Weighted cluster bounds for the t–J model on a two-dimensional net with four-rings and three sites per cell at n = 1/2

Spin-½ electrons move on an infinite two-dimensional lattice with sites A, B and C in each cell, and the operators c are projected so that no site is doubly occupied. Each cell's bonds, with the far end's cell offset in brackets, are of four types:
  α: A–B, B–C(1,1)
  β: A–C
  γ: A–A(1,0), C–C(1,0)
  δ: A–C(0,1)
Coordination numbers are 5 for A and C, and 2 for B.

  H = Σ_bonds [−t T_ij + J(S_i·S_j − (1/4) n_i n_j)],

with T_ij = Σ_σ (c†_iσ c_jσ + h.c.), n_i = n_i↑ + n_i↓ and S_i the spin at i. Here t = 1 and J = 0.5. There are n = 1/2 electrons per site, or 3/2 per cell, and e is the ground-state energy per site. How well do clusters of 2 to 10 sites bound e from below?

Bounds are rounded outwards (lower ones down, upper ones up). Unless stated otherwise, gaps and percentages come from the printed numbers.

Single bonds. First write H as a sum of two-site operators h.
  α, 2 per cell (1 = A, 2 = B): h = −T_12 + 0.5 S_1·S_2 − 0.125 n_1 n_2. With N = 0 to 2 electrons the lowest levels are 0, −1 and −0.5.
  β, 1 per cell (1 = A, 2 = C): the same h as α.
  γ, 2 per cell (1 = A, 2 = A): the same h as α.
  δ, 1 per cell (1 = A, 2 = C): the same h as α.
The minima add, so e ≥ [2 × (−1) − 1 + 2 × (−1) − 1]/3 = −2.0000.

Upper bounds come from trial states. Uncorrelated sites, filled at random, have energy −0.0625. A Fermi sea with one fixed spin direction on each site (a net spin of 0.25 per site) gives e ≤ −0.7881. Separate strips holding 11/12 of the bonds, in matrix-product states of bond dimension 120, give e ≤ −0.9178. A gap is the distance from a lower bound to −0.9178, relative to the energy −0.0625 + 0.9178 = 0.8553 gained over the uncorrelated sites.

Anderson's clusters. Averaging a ground state over the lattice's symmetries keeps its energy and gives equivalent terms equal means. The equivalent sites are A ~ C. So if a cluster operator h has the same total coefficient, for each type of term, as one cell of H − μ Σ n_i, then 3e − 1.5μ = ⟨h⟩, which is at least the lowest level λ of h over all sectors of particle number and Sᶻ. Each bound has its own best μ, and a cluster's means refer to a mixture of the lowest states of h with the right density. Several clusters (I, II, …) may share h, and then their λ add. In equal sharing, each of them counts once for every symmetric copy that it has per cell. The table gives the lower bound on e when each total is shared equally, and when the shares are optimized. Sites are named by position, so B10 is site B of cell (1,0).
row | sites | shape | bonds | largest sector | equal weights | optimized | gap | seconds
(a) | A00 B00 C01; A00 C00 A10 | path; path | 1α 1δ; 1β 1γ | 6 | −1.6184 | −1.6052 | 80% | 0.1
(b) | A00 B00 C01 C11; A00 C00 A10 C10 | 4-ring; 4-ring | 2α 1γ 1δ; 2β 2γ | 12 | −1.5448 | −1.5448 | 73% | <0.1
(c) | A00 B00 C01 C11; A00 B00 C00 C11 | 4-ring; path | 2α 1γ 1δ; 2α 1β | 12 | −1.6091 | −1.5463 | 73% | 0.2
(d) | A00 B00 C00 A10 C11 | 4-ring, one dangling site | 2α 1β 1γ 1δ | 30 | −1.4061 | −1.3899 | 55% | 0.1
(e) | A00 B00 C00 C01 A10 C11 | three 4-rings, one dangling site | 2α 1β 2γ 2δ | 90 | −1.2832 | −1.2540 | 39% | 0.3
(f) | A00 A10 B10 C10 C11 A20 | star | 1α 1β 2γ 1δ | 90 | −1.2285 | −1.2248 | 36% | 0.1
(g) | A00 B00 C00 C01 A10 C10 C11 | four 4-rings | 2α 2β 3γ 2δ | 210 | −1.2721 | −1.2327 | 37% | 0.6
(h) | A00 B00 C01 A10 A11 C11 C21 | three 4-rings, two dangling sites | 2α 1β 3γ 2δ | 210 | −1.2169 | −1.1602 | 28% | 0.6
(i) | A00 B00 C01 A10 B10 A11 C11 C21 | four 4-rings, one dangling site | 4α 1β 3γ 2δ | 560 | −1.1927 | −1.1327 | 25% | 2
(j) | A00 B00 C01 A10 B10 C10 C11 A20 C21 | six 4-rings, one dangling site | 4α 1β 4γ 3δ | 1680 | −1.2198 | −1.1267 | 24% | 4
(k) | A00 A10 B10 C10 C11 A20 A21 C21 C31 | three 4-rings, four dangling sites | 2α 2β 4γ 2δ | 1680 | −1.1541 | −1.1438 | 26% | 2
(l) | A00 B00 C00 C01 A10 B10 C10 C11 A20 C21 | seven 4-rings | 4α 2β 5γ 3δ | 4200 | −1.1955 | −1.1125 | 23% | 29
(m) | A00 B00 C01 A10 B10 C10 A11 C11 A20 C21 | six 4-rings, two dangling sites | 4α 2β 4γ 3δ | 4200 | −1.1748 | −1.1101 | 22% | 9
With equal weights (g), (j), (l) and (m) each lose to some smaller cluster. Optimized, (i) with 8 sites beats every equal-weight row. At equal size, optimized (f) beats (e), (h) beats (g) and (m) beats (l) despite having fewer bonds.

Number the sites as listed, from 1. Row (a) has bonds α 12, δ 13 in I and β 12, γ 13 in II. Its optimized weights, at μ = −0.9, round to
  h on I = −2 T_12 − T_13 + S_1·S_2 + 0.5 S_1·S_3 − 0.25 n_1 n_2 − 0.125 n_1 n_3 + 0.66 n_1 + 0.16 n_3 + 0.9 n_2.
  h on II = −T_12 − 2 T_13 + 0.5 S_1·S_2 + S_1·S_3 − 0.125 n_1 n_2 − 0.25 n_1 n_3 + 0.36 n_1 + 0.35 n_2 + 0.27 n_3.
With 0, 1, 2, … electrons the lowest levels are about 0.00, −1.554, −1.551, 0.54 on I; 0.00, −1.914, −1.913, −0.20 on II. The proved minima give e ≥ [−1.5538 − 1.9137 − 0.9 × 1.5]/3 ≥ −1.6059. A separate certificate, not shown, has less rounded coefficients, and its own minima over all particle numbers give −1.6052.

Row (d) has bonds α 12 25, β 13, γ 14, δ 45. Its optimized weights, at μ = −0.1, round to
  h = −1.31 T_12 − 0.69 T_25 − T_13 − 2 T_14 − T_45 + 0.72 S_1·S_2 + 0.28 S_2·S_5 + 0.5 S_1·S_3 + S_1·S_4 + 0.5 S_4·S_5 + 0.19 n_1 n_2 − 0.44 n_2 n_5 − 0.125 n_1 n_3 − 0.25 n_1 n_4 − 0.125 n_4 n_5 + 0.1 n_1 + 0.07 n_3 + 0.02 n_4 + 0.01 n_5 + 0.1 n_2.
The levels are about 0.00, −2.76, −4.021, −4.019, −3.38, −1.76. The proved minimum gives e ≥ [−4.0207 − 0.1 × 1.5]/3 ≥ −1.3903. A separate certificate with less rounded coefficients gives −1.3899.

Row (f) has bonds α 23, β 24, γ 12 26, δ 25. Its optimized weights, at μ = 0.03, round to
  h = −2 T_23 − T_24 − 2(T_12 + T_26)/2 − T_25 + S_2·S_3 + 0.5 S_2·S_4 + (S_1·S_2 + S_2·S_6)/2 + 0.5 S_2·S_5 − 0.25 n_2 n_3 − 0.125 n_2 n_4 − 0.25(n_1 n_2 + n_2 n_6)/2 − 0.125 n_2 n_5 − 0.21(n_1 + n_6)/2 + 0.35 n_2 − 0.1 n_4 − 0.1 n_5 − 0.03 n_3.
The levels are about 0.00, −2.69, −3.720, −3.714, −3.719, −3.59, −1.93. The proved minimum gives e ≥ [−3.7202 + 0.03 × 1.5]/3 ≥ −1.2251. A separate certificate with less rounded coefficients gives −1.2248.

Row (k) has bonds α 23 38, β 24 78, γ 12 26 58 89, δ 25 68. In its certificate, at μ = 0.07, h is the sum over rows of the coefficient times the average of the operators.
operators | equal share | mean at equal shares (uncertified) | optimized coefficient, rounded
T_ij on γ bonds, total −2:
  T_12, T_89 | 1/2 | 0.51 | −0.83
  T_26, T_58 | 1/2 | 0.46 | −1.17
S_i·S_j on γ bonds, total 1:
  S_1·S_2, S_8·S_9 | 1/2 | −0.08 | 0.45
  S_2·S_6, S_5·S_8 | 1/2 | −0.05 | 0.55
n_i n_j on γ bonds, total −0.25:
  n_1 n_2, n_8 n_9 | 1/2 | 0.25 | −0.03
  n_2 n_6, n_5 n_8 | 1/2 | 0.13 | −0.22
n_i on A and C, total −0.14:
  n_1, n_9 | 1/4 | 0.55 | −0.14
  n_2, n_8 | 1/4 | 0.54 | 0.31
  n_4, n_7 | 1/4 | 0.55 | −0.1
  n_5, n_6 | 1/4 | 0.31 | −0.21
The terms that leave no choice add −2(T_23 + T_38)/2 − (T_24 + T_78)/2 − (T_25 + T_68)/2 + (S_2·S_3 + S_3·S_8)/2 − 0.25(n_2 n_3 + n_3 n_8)/2 + 0.5(S_2·S_4 + S_7·S_8)/2 − 0.125(n_2 n_4 + n_7 n_8)/2 + 0.5(S_2·S_5 + S_6·S_8)/2 − 0.125(n_2 n_5 + n_6 n_8)/2 − 0.07 n_3.
The levels are about 0.00, −1.86, −3.07, −3.36, −3.536, −3.537, −3.537, −3.498, −2.90, −2.02. The proved minimum gives e ≥ [−3.5367 + 0.07 × 1.5]/3 = −1.1439. A separate certificate with less rounded coefficients gives −1.1438. Equal weights let ⟨n_4⟩ exceed ⟨n_5⟩ by 0.24, and the optimum brings both to about 0.51.

Reweighting (k) gains 0.0103, or 4.4% of its gap at equal weights. By the unrounded bounds of separate runs, reweighting only n_i gives 70% of that gain, only n_i n_j gives 16%, only S_i·S_j gives 15% and only T_ij gives 7%. Reweighting all but n_i gives 54%, all but n_i n_j gives over 99%, all but S_i·S_j gives over 99% and all but T_ij gives 91%.

The gap 0.2260 of (k) splits among the terms of H by the difference of their uncertified means:
term | coefficient per site | mean in the bound | in the best trial state | part of the gap
T_ij on α bonds | −2/3 | 0.5912 | 0.5768 | 0.010
T_ij on β bonds | −1/3 | 0.5258 | 0.1718 | 0.118
T_ij on γ bonds | −2/3 | 0.4880 | 0.3335 | 0.103
T_ij on δ bonds | −1/3 | 0.3903 | 0.4869 | −0.032
S_i·S_j on α bonds | 1/3 | −0.0732 | −0.0596 | 0.005
S_i·S_j on β bonds | 1/6 | −0.0749 | −0.0134 | 0.010
S_i·S_j on γ bonds | 1/3 | −0.0717 | −0.0203 | 0.017
S_i·S_j on δ bonds | 1/6 | −0.0438 | −0.0723 | −0.005
Four smaller terms, not listed, make up 0.0003.

Result: −1.1101 ≤ e ≤ −0.9178, a gap of 22%. The lower bound comes from row (m), by a separate certificate that is not shown. The best mean-field energy found, −0.7881, is too high by 0.1297 to 0.3220.